Lehmann's and Ritz's bounds from two functions for a linear rotor in an axial field

(a) A linear rotor has H = L² + V with V = 2 cos θ + (1/2) cos³θ, in units of its rotational constant. E₀ < E₁ < … are its levels with L_z = 1. Enclose E₀ and E₁ with 2 × 2 matrices.
(b) As in (a), with V = 2 cos θ + cos³θ.
(c) As in (a), with V = 2 cos θ + 2 cos³θ.

Bounds, including those on roots, are rounded outwards (lower ones down, upper ones up). Percentage gaps come from the rounded numbers as printed.

(a) Writing ψ = f(θ) sin θ e^(iϕ) turns H into −∇² + V on f, where ∇²f = f″ + 3f′ cot θ, with weight sin³θ, and V gains the constant 2. With c = cos θ ∈ [−1, 1] and the constant 2 included, V = c³/2 + 2c + 2.

Without V, level n is n(n + 3). Since
  V + 1/2 = c³/2 + 2c + 5/2 = (c + 1)[(1/2)(c − 1/2)² + 19/8] ≥ 0
min–max gives E₂ ≥ 10 − 1/2 = 19/2.

Put K = H − 19/2, and take χ₁ = 1 and χ₂ = c. Then Kχ₁ = c³/2 + 2c − 15/2 and Kχ₂ = c⁴/2 + 2c² − 7c/2. Averaging over the normalized measure, ⟨cⁿ⁺²⟩/⟨cⁿ⟩ = (n + 1)/(n + 5) and odd moments vanish, so ⟨c²⟩ = 1/5, ⟨c⁴⟩ = 3/35, ⟨c⁶⟩ = 1/21 and ⟨c⁸⟩ = 1/33. Then
  A₁₁ = (χ₁, Kχ₁) = ⟨c³/2 + 2c − 15/2⟩ = −15/2
  A₁₂ = (χ₁, Kχ₂) = ⟨c⁴/2 + 2c² − 7c/2⟩ = 3/70 + 2/5 = 31/70
  A₂₂ = (χ₂, Kχ₂) = ⟨c⁵/2 + 2c³ − 7c²/2⟩ = −7/10
  B₁₁ = (Kχ₁, Kχ₁) = ⟨c⁶/4 + 2c⁴ − 15c³/2 + 4c² − 30c + 225/4⟩ = 1/84 + 6/35 + 4/5 + 225/4 = 1717/30
  B₁₂ = (Kχ₁, Kχ₂) = ⟨c⁷/4 + 2c⁵ − 11c⁴/2 + 4c³ − 22c² + 105c/4⟩ = −33/70 − 22/5 = −341/70
  B₂₂ = (Kχ₂, Kχ₂) = ⟨c⁸/4 + 2c⁶ − 7c⁵/2 + 4c⁴ − 14c³ + 49c²/4⟩ = 1/132 + 2/21 + 12/35 + 49/20 = 6689/2310
and the overlaps are S = [[1, 0], [0, 1/5]]. A is negative definite, with determinant 6191/1225.

Write E = 19/2 − s. Ritz's det(A + sS) = 0 is 245s² − 2695s + 6191 = 0, with roots of at least 7.7317 and 3.2682. Lehmann's det(B + sA) = 0 is 612909s² − 6969210s + 17220818 = 0, with roots of at most 7.7412 and 3.6296. The latter is Ritz's method for 1/K on the vectors Kχ, and gives lower bounds on E₀ and E₁, since K has no third negative level.

So 1.7588 ≤ E₀ ≤ 1.7683 and 5.8704 ≤ E₁ ≤ 6.2318, gaps of 0.22% and 8.5% of the numerical spacing. The uncertified numerical values are 1.76143 and 6.03153.

(b) With c = cos θ ∈ [−1, 1] and the constant 2 included, V = c³ + 2c + 2.

Without V, level n is n(n + 3). Since
  V + 1 = c³ + 2c + 3 = (c + 1)[(c − 1/2)² + 11/4] ≥ 0
min–max gives E₂ ≥ 10 − 1 = 9.

Put K = H − 9, and take χ₁ = 1 and χ₂ = c. Then Kχ₁ = c³ + 2c − 7 and Kχ₂ = c⁴ + 2c² − 3c. Averaging over the normalized measure, ⟨cⁿ⁺²⟩/⟨cⁿ⟩ = (n + 1)/(n + 5) and odd moments vanish, so ⟨c²⟩ = 1/5, ⟨c⁴⟩ = 3/35, ⟨c⁶⟩ = 1/21 and ⟨c⁸⟩ = 1/33. Then
  A₁₁ = (χ₁, Kχ₁) = ⟨c³ + 2c − 7⟩ = −7
  A₁₂ = (χ₁, Kχ₂) = ⟨c⁴ + 2c² − 3c⟩ = 3/35 + 2/5 = 17/35
  A₂₂ = (χ₂, Kχ₂) = ⟨c⁵ + 2c³ − 3c²⟩ = −3/5
  B₁₁ = (Kχ₁, Kχ₁) = ⟨c⁶ + 4c⁴ − 14c³ + 4c² − 28c + 49⟩ = 1/21 + 12/35 + 4/5 + 49 = 1054/21
  B₁₂ = (Kχ₁, Kχ₂) = ⟨c⁷ + 4c⁵ − 10c⁴ + 4c³ − 20c² + 21c⟩ = −6/7 − 4 = −34/7
  B₂₂ = (Kχ₂, Kχ₂) = ⟨c⁸ + 4c⁶ − 6c⁵ + 4c⁴ − 12c³ + 9c²⟩ = 1/33 + 4/21 + 12/35 + 9/5 = 26/11
and the overlaps are S = [[1, 0], [0, 1/5]]. A is negative definite, with determinant 4856/1225.

Write E = 9 − s. Ritz's det(A + sS) = 0 is 245s² − 2450s + 4856 = 0, with roots of at least 7.2758 and 2.7241. Lehmann's det(B + sA) = 0 is 20031s² − 211935s + 480250 = 0, with roots of at most 7.2929 and 3.2876.

So 1.7071 ≤ E₀ ≤ 1.7242 and 5.7124 ≤ E₁ ≤ 6.2759, gaps of 0.40% and 13% of the numerical spacing. The uncertified numerical values are 1.71305 and 6.01650.

(c) With c = cos θ ∈ [−1, 1] and the constant 2 included, V = 2c³ + 2c + 2.

Without V, level n is n(n + 3). Since
  V + 2 = 2c³ + 2c + 4 = (c + 1)[2(c − 1/2)² + 7/2] ≥ 0
min–max gives E₂ ≥ 10 − 2 = 8.

Put K = H − 8, and take χ₁ = 1 and χ₂ = c. Then Kχ₁ = 2c³ + 2c − 6 and Kχ₂ = 2c⁴ + 2c² − 2c. Averaging over the normalized measure, ⟨cⁿ⁺²⟩/⟨cⁿ⟩ = (n + 1)/(n + 5) and odd moments vanish, so ⟨c²⟩ = 1/5, ⟨c⁴⟩ = 3/35, ⟨c⁶⟩ = 1/21 and ⟨c⁸⟩ = 1/33. Then
  A₁₁ = (χ₁, Kχ₁) = ⟨2c³ + 2c − 6⟩ = −6
  A₁₂ = (χ₁, Kχ₂) = ⟨2c⁴ + 2c² − 2c⟩ = 6/35 + 2/5 = 4/7
  A₂₂ = (χ₂, Kχ₂) = ⟨2c⁵ + 2c³ − 2c²⟩ = −2/5
  B₁₁ = (Kχ₁, Kχ₁) = ⟨4c⁶ + 8c⁴ − 24c³ + 4c² − 24c + 36⟩ = 4/21 + 24/35 + 4/5 + 36 = 3956/105
  B₁₂ = (Kχ₁, Kχ₂) = ⟨4c⁷ + 8c⁵ − 16c⁴ + 4c³ − 16c² + 12c⟩ = −48/35 − 16/5 = −32/7
  B₂₂ = (Kχ₂, Kχ₂) = ⟨4c⁸ + 8c⁶ − 8c⁵ + 4c⁴ − 8c³ + 4c²⟩ = 4/33 + 8/21 + 12/35 + 4/5 = 380/231
and the overlaps are S = [[1, 0], [0, 1/5]]. A is negative definite, with determinant 508/245.

Write E = 8 − s. Ritz's det(A + sS) = 0 is 49s² − 392s + 508 = 0, with roots of at least 6.373 and 1.626. Lehmann's det(B + sA) = 0 is 62865s² − 597768s + 1245500 = 0, with roots of at most 6.426 and 3.084.

So 1.574 ≤ E₀ ≤ 1.627 and 4.916 ≤ E₁ ≤ 6.374, gaps of 1.2% and 33% of the numerical spacing. The uncertified numerical values are 1.6020 and 5.9754.